Lower bounds from smaller clusters, for p K⁺ p̄ π⁻

Four point charges move in continuous three-dimensional space, with H = Σ pᵢ²/2mᵢ + Σᵢ<ⱼ qᵢqⱼ/rᵢⱼ and ħ = 1. Particles 1 to 4 are p, p̄, K⁺, π⁻, with charges +1, −1, +1, −1 and masses 8.88, 8.88, 4.672, 1.321 in muon masses, so that energies are in muonic hartree. Only Coulomb forces act, and nothing decays. E is the bottom of the spectrum, at zero total momentum. Labels such as 12 name groups of particles. Bound E by splitting H.

Bounds are rounded outwards (lower ones down, upper ones up), with each ν in the sums over pairs rounded down. Gaps, and percentages of them, come from the printed numbers.

If H is split into pieces, E is at least the sum of their ground energies. An attraction −g/r with kinetic energy νk²/2, where the momentum k is conjugate to the separation, has the ground energy −g²/(2ν). An isolated pair has ν = 1/mᵢ + 1/mⱼ:
attracting pairs | g | ν | energy alone
12 | 1 | 1/8.88 + 1/8.88 | −2.22
14 | 1 | 1/8.88 + 1/1.321 | −0.5750
23 | 1 | 1/8.88 + 1/4.672 | −1.531
34 | 1 | 1/4.672 + 1/1.321 | −0.5149

Drop the repulsions (13, 24) and divide each particle's kinetic energy equally among its attractions. Rounded down, the pairs get ν₁₂ = 0.1126; ν₁₄ = 0.4348; ν₂₃ = 0.1633; ν₃₄ = 0.4855, so E ≥ −½[1/0.1126 + 1/0.4348 + 1/0.1633 + 1/0.4855] ≥ −9.6822. Better, particle 1 gives all to 12; 2 gives 0.95 to 12 and 0.05 to 23; 3 gives all to 23; 4 gives 0.5 to 14 and 0.5 to 34. Then ν₁₂ = 0.2195; ν₁₄ = ν₃₄ = 0.3785; ν₂₃ = 0.2196, and E ≥ −½[1/0.2195 + 2 × 1/0.3785 + 1/0.2196] ≥ −7.1968.

At zero total momentum p₁ can be eliminated, and any combination Σcₙpₙ with cⱼ − cᵢ = 1 (and c₁ = 0) is conjugate to the separation of i and j. A semidefinite program picks
k₁₂ = p₂ + 0.677p₃ + 0.46p₄, ν₁₂ = 0.211
k₁₄ = 0.084p₂ + 0.161p₃ + p₄, ν₁₄ = 0.495
k₂₃ = −0.179p₂ + 0.821p₃ + 0.232p₄, ν₂₃ = 0.284
k₃₄ = −0.037p₂ − 0.218p₃ + 0.782p₄, ν₃₄ = 0.513
To three decimals, Σνk² is 0.224p₂² + 0.325p₃² + 0.869p₄² + 0.224p₂·p₃ + 0.224p₂·p₄ + 0.224p₃·p₄, and twice the kinetic energy is 0.225p₂² + 0.327p₃² + 0.87p₄² + 0.225p₂·p₃ + 0.225p₂·p₄ + 0.225p₃·p₄. Unrounded, the latter minus the former is positive semidefinite. So E ≥ −½[1/0.211 + 1/0.495 + 1/0.284 + 1/0.513] ≥ −6.1150.

A triple can also keep part of a repulsion. Each takes a positive part of the kinetic form, which fixes its three ν (rounded here, with their shares of the isolated values; the rest of each is spent in triples that lack that pair). Its energy is at least inf (hφ)/φ for its Hamiltonian h and any φ > 0 (Barta). Here log φ is a polynomial of 255 terms in compactified distances, and Bernstein expansions verify the infimum. With optimized shares:
124: potential −0.38/r₁₂ − 0.72/r₁₄ + 0.68/r₂₄, with ν₁₂ = 0.08976 (40%), ν₁₄ = 0.31640 (36%), ν₂₄ = 0.11029 (13%). Its pair 14 alone would have −0.8192, and the triple is above −0.82552.
123: potential −0.62/r₁₂ − 0.78/r₂₃ + 0.8/r₁₃, with ν₁₂ = 0.1347 (60%), ν₂₃ = 0.2132 (65%), ν₁₃ = 0.0731 (22%). Its pair 12 alone would have −1.427, and the triple is above −1.44417.
234: potential −0.22/r₂₃ − 0.52/r₃₄ + 0.32/r₂₄, with ν₂₃ = 0.1051 (32%), ν₃₄ = 0.3955 (41%), ν₂₄ = 0.1307 (15%). Its pair 34 alone would have −0.3418, and the triple is above −0.34385.
134: potential −0.28/r₁₄ − 0.48/r₃₄ + 0.2/r₁₃, with ν₁₄ = 0.4124 (47%), ν₃₄ = 0.4922 (51%), ν₁₃ = 0.0043 (1.3%). Its pair 34 alone would have −0.2341, and the triple is above −0.29609.
So E ≥ −0.82552 − 1.44417 − 0.34385 − 0.29609 ≥ −2.9097.

Alternatively, keep all six forces. At each distance R of its nuclei, a hydrogen molecule's electrons lie above the clamped curve W(R), which includes 1/R and is bounded below separately. Let −ε(s) be the resulting lower bound on the nuclear motion sk²/2 + W, so that ε(0) = 1.1746. Let 2 and 4 play the molecule's electrons, with an inverse mass of at least a = 0.1126, and keep only the relative motion of 1 and 3, whose inverse masses, rounded down, add up to ν = 0.3266. Scaling gives s = ν/a ≥ 2.9, and E ≥ −ε/a = −1.0118/0.1126 ≥ −8.9858. Better, give a share θ of the whole potential to this molecule, with a = 0.1126, and the rest to a second, of opposite charges, in which 1 and 3 play the electrons, with inverse mass b = 0.1126. What is left lets the nuclei vibrate with s = (0.3266 − 2b)/a ≥ 0.9 and (0.8696 − 2a)/b ≥ 5.7. So E ≥ −1.0118θ²/a − 1.0118(1 − θ)²/b, whose maximum, near θ = 0.500, is at least −4.4929. The value ε = 1.0118 isn't set by the well, but is all that is proved about W beyond R = 170.

From above, the separately calculated fragments 12 + 34 give E ≤ −2.7349, which 200 correlated Gaussians don't improve. Relative to that energy:
pieces | E ≥ | gap | seconds
pairs, equal shares | −9.6822 | 254% | –
pairs, tuned shares | −7.1968 | 163% | –
pairs, mixed momenta | −6.1150 | 124% | 0.06
triples | −2.9097 | 6.4% | 120
one hydrogen molecule | −8.9858 | 229% | –
two hydrogen molecules | −4.4929 | 64% | –
Thus −2.9097 ≤ E ≤ −2.7349, from the row for triples. Triples close 95% of the gap that pairs leave.

The rest is uncertified. The triples' own trial energies add up to −2.8797, so up to about 17% of their gap comes from bounding them, and the rest from the splitting. With the repulsions dropped, the best triples would give about −5.97. The last column is the loss, relative to |E|, of the best splitting without that triple and its copies.
triple | loss without it
124 | 17%
123 | 45%
234 | 7.8%
134 | 6.5%